Two-mode Rabi model: bounds on ⟨σz⟩

A doublet (σz = ±1, σ₊ = σ₋† = |↑⟩⟨↓|) couples to untruncated oscillators a and b. In units of a's quantum,
H = a†a + b†b + 2.5σz + 0.3(ab + a†b†)(σ₊ + σ₋).
Enclose ⟨σz⟩ in the lowest of the states that H connects to |1,0,↓⟩ (one quantum in a, none in b).

Bounds are rounded outwards (lower ones down, upper ones up), and pivots are rounded down. Widths come from the printed numbers.

abσ₊ annihilates |1,0,↓⟩, and a†b†σ₊ and a†b†σ₋ alternately generate |1,0,↓⟩, |2,1,↑⟩, |3,2,↓⟩, |4,3,↑⟩, |5,4,↓⟩, …. In this chain d(n) = ⟨n|H|n⟩ and β(n) = ⟨n−1|H|n⟩², counting sites from 0.
|2j+1,2j,↓⟩: d(2j) = (2j+1) + 2j − 2.5 = 4j − 1.5, β(2j) = 0.09(2j+1)(2j).
|2j+2,2j+1,↑⟩: d(2j+1) = (2j+2) + (2j+1) + 2.5 = 4j + 5.5, β(2j+1) = 0.09(2j+2)(2j+1).
Thus d = −1.5, 5.5, 2.5, 9.5, 6.5, 13.5, 10.5, 17.5, … and β = 0, 0.18, 0.54, 1.08, 1.8, 2.7, 3.78, 5.04, ….

The lowest state is a trial state for H + εσz, whose lowest level therefore obeys E(ε) ≤ E(0) + ε⟨σz⟩. So E(0) is needed from above, and E(±ε) from below. The state ψ = (100, −6, 1) has Σψ² = 10037 and Σdψ² = −15000 + 198 + 2.5 = −14799.5, and the links subtract 2(600√0.18 + 6√0.54) ≥ 517.9, so ⟨H⟩ ≤ (−14799.5 − 517.9)/10037 ≤ −1.526. Its own value of σz, (−10000 + 36 − 1)/10037 ≈ −0.993, is no bound.

For ε = 0.05, d(2j) = 4j − 1.55 and d(2j+1) = 4j + 5.55. For any weight q > 0, a link can lower the energy by at most qψ(n)² + (β/q)ψ(n−1)², by a completed square. So H ≥ diag R, with R(n) = d(n) − q(n) − β(n+1)/q(n+1) and q(0) = 0. The weights q(2j) = 1.25(2j+1) and q(2j+1) = 1.25(2j+2) give, for n ≥ 1,
R(2j) = 4j − 1.55 − 1.25(2j+1) − 0.072(2j+1) = 1.356j − 2.872,
R(2j+1) = 4j + 5.55 − 1.25(2j+2) − 0.072(2j+2) = 1.356j + 2.906.
Beyond site 3, R(n) ≥ R(4) = −0.16 ≥ x = −1.5759, so there the pivots of H − x, eliminated inwards by p(n) = d(n) − x − β(n+1)/p(n+1), are at least q(n). From q(4) = 6.25, rounding down:
p(3): 11.1259 − 1.8/6.25 → 10.8379
p(2): 4.0259 − 1.08/10.8379 → 3.9262
p(1): 7.1259 − 0.54/3.9262 → 6.9883
p(0): 0.0259 − 0.18/6.9883 → 0.0001
All are positive, so E(0.05) ≥ −1.5759.

For ε = −0.05, d(2j) = 4j − 1.45 and d(2j+1) = 4j + 5.45. The same q gives R(2j) = 1.356j − 2.772 and R(2j+1) = 1.356j + 2.806. Beyond site 3, R(n) ≥ R(4) = −0.06 ≥ x = −1.4767, and from q(4) = 6.25:
p(3): 10.9267 − 1.8/6.25 → 10.6387
p(2): 4.0267 − 1.08/10.6387 → 3.9251
p(1): 6.9267 − 0.54/3.9251 → 6.7891
p(0): 0.0267 − 0.18/6.7891 → 0.0001
So E(−0.05) ≥ −1.4767.

Hence ⟨σz⟩ ≥ (−1.5759 + 1.526)/0.05 = −0.998 and ⟨σz⟩ ≤ (−1.526 + 1.4767)/0.05 = −0.986. With more digits in the energies:
last site kept | ε | lower | upper | width/range of σz
1 | ±0.1 | −0.998 | −0.986 | 0.0060
1 | ±0.01 | −1.05 | −0.93 | 0.060
1 | ±0.001 | −1.53 | −0.45 | 0.54
3 | ±0.1 | −0.99266 | −0.99221 | 2.3e-4
3 | ±0.01 | −0.99250 | −0.99238 | 6.0e-5
3 | ±0.001 | −0.99280 | −0.99209 | 3.6e-4
5 | ±0.1 | −0.99266 | −0.99221 | 2.3e-4
5 | ±0.01 | −0.992463 | −0.992418 | 2.3e-5
5 | ±0.001 | −0.9924431 | −0.9924383 | 2.4e-6

The curvature −E″(0) ≈ 0.0044 adds about 0.0044|ε| to the width at small ε, while errors in the energies are divided by |ε|. From the row with last site 5 and ε = ±0.001, −0.9924431 ≤ ⟨σz⟩ ≤ −0.9924383.